Torsional levels of pyrazole-1-carbaldehyde

Let φ be the N–N–C–O dihedral angle of pyrazole-1-carbaldehyde (SMILES O=Cn1cccn1). In cm⁻¹, on 2π-periodic functions,

H = −(d/dφ)F(d/dφ) + V, F = 2.05 + 0.03 cos φ + 0.11 cos 2φ,
V = 2930 + 778 cos φ − 2180 cos 2φ − 3 cos 3φ + 25 cos 4φ.

V was fitted to MP2/def2-TZVP energies along a relaxed scan (rms error 10 cm⁻¹), and F to the inverse reduced moment of inertia; the rounded numbers define H. Let E₀ < E₁ < … be the levels whose states are even in φ. Bound the ground level E₀ and the spacings above it, and find what they prove about the shape of pyrazole-1-carbaldehyde. All claims are about this model, not about experiment.

Bounds, including derived ones, the tabulated min U and any figure marked "at least", are rounded outwards (lower ones down, upper ones up). Percentages come from the printed numbers.

Between 0° and 180°, V peaks at 85° (5169.0). The well at 0° has V = 1550.000 and V″ = 7569.00, so its harmonic quantum is √(2·2.19000·7569.00) = 182.078 and its harmonic ground level 1641.039. The well at 180° has V = 0.000 and V″ = 9071.00, so its harmonic quantum is √(2·2.13000·9071.00) = 196.577 and its harmonic ground level 98.289.

For any S(φ), Barta's inequality with exp S gives E₀ ≥ min U, where U = V − (FS′)′ − FS′². A cosine series S makes U a polynomial in cos φ, whose minimum is checked by Sturm's theorem.

S = −45.83 cos φ gives U ≈ 834.862 + 670.816 cos φ − 143.998 cos 2φ + 5.191 cos 3φ + 82.761 cos 4φ, with the minimum 97.538 at 174°.

S = −50.59 cos φ − 1.183 cos 2φ gives a U with the minima 98.2724 at 70° and 97.6473 at 174°.

S = −50.288233 cos φ − 0.6520064 cos 2φ + 0.2008442 cos 3φ gives a U with the minima 97.708661 at 170° and 97.708658 at 180°.

cosines in S | best min U found | distance to the upper bound 97.708767, relative to the zero-point energy 97.7 | time
1 | 97.53 | 0.18% | 100 ms
2 | 97.647 | 0.063% | 100 ms
3 | 97.70865 | 0.00012% | 200 ms

Excited levels need another argument. Keep cos mφ for m ≤ M. Within the omitted waves H ≥ 1.93m², and only the first 4 of them couple back, so a finite matrix bounds every level from below. That floor passes E₅ only from m ≈ √(1640/1.93) = 29.2. The upper ends are Ritz values, and the results after this table use M = 56. Rows that would repeat the one above are left out.

M | E₀ | E₅ | time
8 | [−504, 151] | [326, 3637] | 9 ms
16 | [−101, 99] | [771, 2020] | 10 ms
24 | [97.7055, 97.7097] | [1332, 1757] | 20 ms
32 | [97.708766, 97.708767] | [1623, 1641] | 30 ms
40 | [97.708766, 97.708767] | [1640.355852, 1640.355853] | 40 ms

In this table Barta's bound with 3 cosines is passed at M = 32. The lowest harmonic level, 98.289, is too high by at least 0.57.

With E₁ in [485.0646, 485.0647], the spacing E₁ − E₀ is 387.35 to 387.36. The same truncation works in the other sector, where the bounds are subtracted before rounding. Among sin mφ, the lowest level is 194.65 to 194.66 above E₀. E₀ is about 5071.3 below the lowest peak, at 85°.

Which levels belong to the well at 0°? A Ritz vector's residual, over the certified distance to the neighbouring levels, bounds the error in any probability (Davis–Kahan), here by 5×10⁻⁸. The weights from 0° to 85°, with its symmetric images, are:

level | energy | weight
E₀ | [97.708766, 97.708767] | ≤ 0.001
E₁ | [485.0646, 485.0647] | ≤ 0.001
E₂ | [864.4882, 864.4883] | ≤ 0.001
E₃ | [1235.7161, 1235.7162] | ≤ 0.001
E₄ | [1598.4572, 1598.4573] | ≤ 0.001
E₅ | [1640.355852, 1640.355853] | ≥ 0.999

So E₅ is the first of these levels to lie mostly in that range, and it is below the well's rim, 5169.0. That conformer of pyrazole-1-carbaldehyde is 1542.6 to 1542.7 cm⁻¹ above the ground level. Against the well at 180°, the minima alone would say 1550.00, and the harmonic levels 1542.75.

Gaps and ratios use the printed bounds unless stated. Intermediate decimals and uncertified values are each rounded from full precision, but the harmonic levels and the differences between wells use the printed ones.